Three polarized electrons on a sphere around a monopole

Three polarized electrons move on a continuous sphere of radius R = 2 bohr, pierced evenly by ten flux quanta (all Landau levels, no Zeeman term). In units of R and ħ²/mR², and with kinetic momenta π, H = Σ½πᵢ² + ΣV over three pairs, with V = 2/r along the chord r. E is the lowest level with L = 7.

Bounds are rounded outwards (lower ones down, upper ones up). Gaps come from the printed numbers.

Shells l = 5, 6, 7, 8, … have energies 2.5, 8.5, 15.5, 23.5, … This symmetry first occurs in the configuration (5)³, and has 1, 5, 5, 5, 2, 11, 5, … multiplets at kinetic energies 7.5, 13.5, 19.5, 20.5, 25.5, 26.5, 28.5, … So r ≤ 2 gives E ≥ 7.5 + 3 × 1 = 10.5.

In Legendre polynomials 1/r = ΣPₖ and r = 4/3 − (4/5)P₁ − (4/21)P₂ − (4/45)P₃ − (4/77)P₄ − … By exchange symmetry and angular momentum J, that state and the first of some other symmetries have these numbers of pairs.
pair | J | ⟨1/r⟩ = ⟨P₀⟩ + ⟨P₁⟩ + … | ⟨r⟩ | L = 7 | L = 8 | L = 5 | L = 3
(5)², antisymmetric | 1 | 1 − 29/36 + 27/52 − 24/91 + 4/39 + … = 1265/2394 | 2750/1449 | 0 | 0 | 26/55 | 0
(5)², antisymmetric | 3 | 1 − 2/3 + 44/169 − 129/8281 − 23/507 + … ≈ 0.55334 | 1.8201 | 85/143 | 133/143 | 672/715 | 4/11
(5)², antisymmetric | 5 | 1 − 5/12 − 55/676 + 180/1183 − 20/507 + … ≈ 0.60877 | 1.6710 | 14/13 | 2/13 | 15/26 | 25/13
(5)², antisymmetric | 7 | 1 − 1/18 − 99/338 + 24/1183 + 32/507 + … ≈ 0.72946 | 1.4286 | 931/2431 | 1875/2431 | 2/143 | 102/143
(5)², antisymmetric | 9 | 1 + 5/12 − 45/676 − 180/1183 − 12/169 + … ≈ 1.1080 | 1.0305 | 209/221 | 253/221 | 285/286 | 0
For L = 7, first order is 7.5 + 2 × (0.3289 + 0.6556 + 0.2794 + 1.0478), so E ≤ 12.124. Bazley's V ≥ Π(ΠV⁻¹Π)⁻¹Π, with Π projecting on this configuration, puts 1/⟨r⟩ for ⟨1/r⟩, giving 7.5 + 2 × (0.3266 + 0.6445 + 0.2681 + 0.9177) ≈ 11.814. The untouched levels start at 13.5, so E ≥ 11.813.

Projecting V + c on all products under a kinetic cut leaves the others above cut − 3c. For example 1/(V + 16.1) ≈ 0.0558 − 0.00492P₁ − 0.00404P₂ − 0.00342P₃ − … Against Rayleigh–Ritz there, relative to the Coulomb shift 4.53:
cut | multiplets | c | lower | upper | gap | time
19.5 | 6 | 2.4 | 11.993 | 12.048 | 1.2% | 40 ms
26.5 | 18 | 4.8 | 12.016 | 12.035 | 0.42% | 80 ms
33.5 | 40 | 7.1 | 12.0219 | 12.0316 | 0.21% | 0.16 s
43.5 | 84 | 10.4 | 12.0255 | 12.0298 | 0.095% | 0.33 s
60.5 | 188 | 16.1 | 12.0271 | 12.0292 | 0.046% | 1.8 s
At the last cut c = 0 would give 12.0226. Altogether 12.0271 ≤ E ≤ 12.0292. In the trial state's main configurations, the projected (and trial) state has weight 0.988 (0.988) in (5)³ and 0.011 (0.011) in (5)²(6), and its pairs average P₁ ≈ −0.184 (−0.184), P₂ ≈ −0.053 (−0.054) and P₃ ≈ 0.002 (0.001).

The same method encloses those other symmetries' lowest levels.
symmetry | first in | first order | lowest level | against E
L = 8 | (5)³ | 7.5 + 2 × (0.5146 + 0.0937 + 0.5626 + 1.2684) ≈ 12.379 | [12.2727, 12.2770] | 0.2435 to 0.2499 above
L = 5 | (5)³ | 7.5 + 2 × (0.2498 + 0.5201 + 0.3512 + 0.0102 + 1.1041) ≈ 11.971 | [11.8773, 11.8815] | 0.1456 to 0.1519 below
L = 3 | (5)³ | 7.5 + 2 × (0.2012 + 1.1707 + 0.5203) ≈ 11.284 | [11.27587, 11.27595] | 0.75115 to 0.75333 below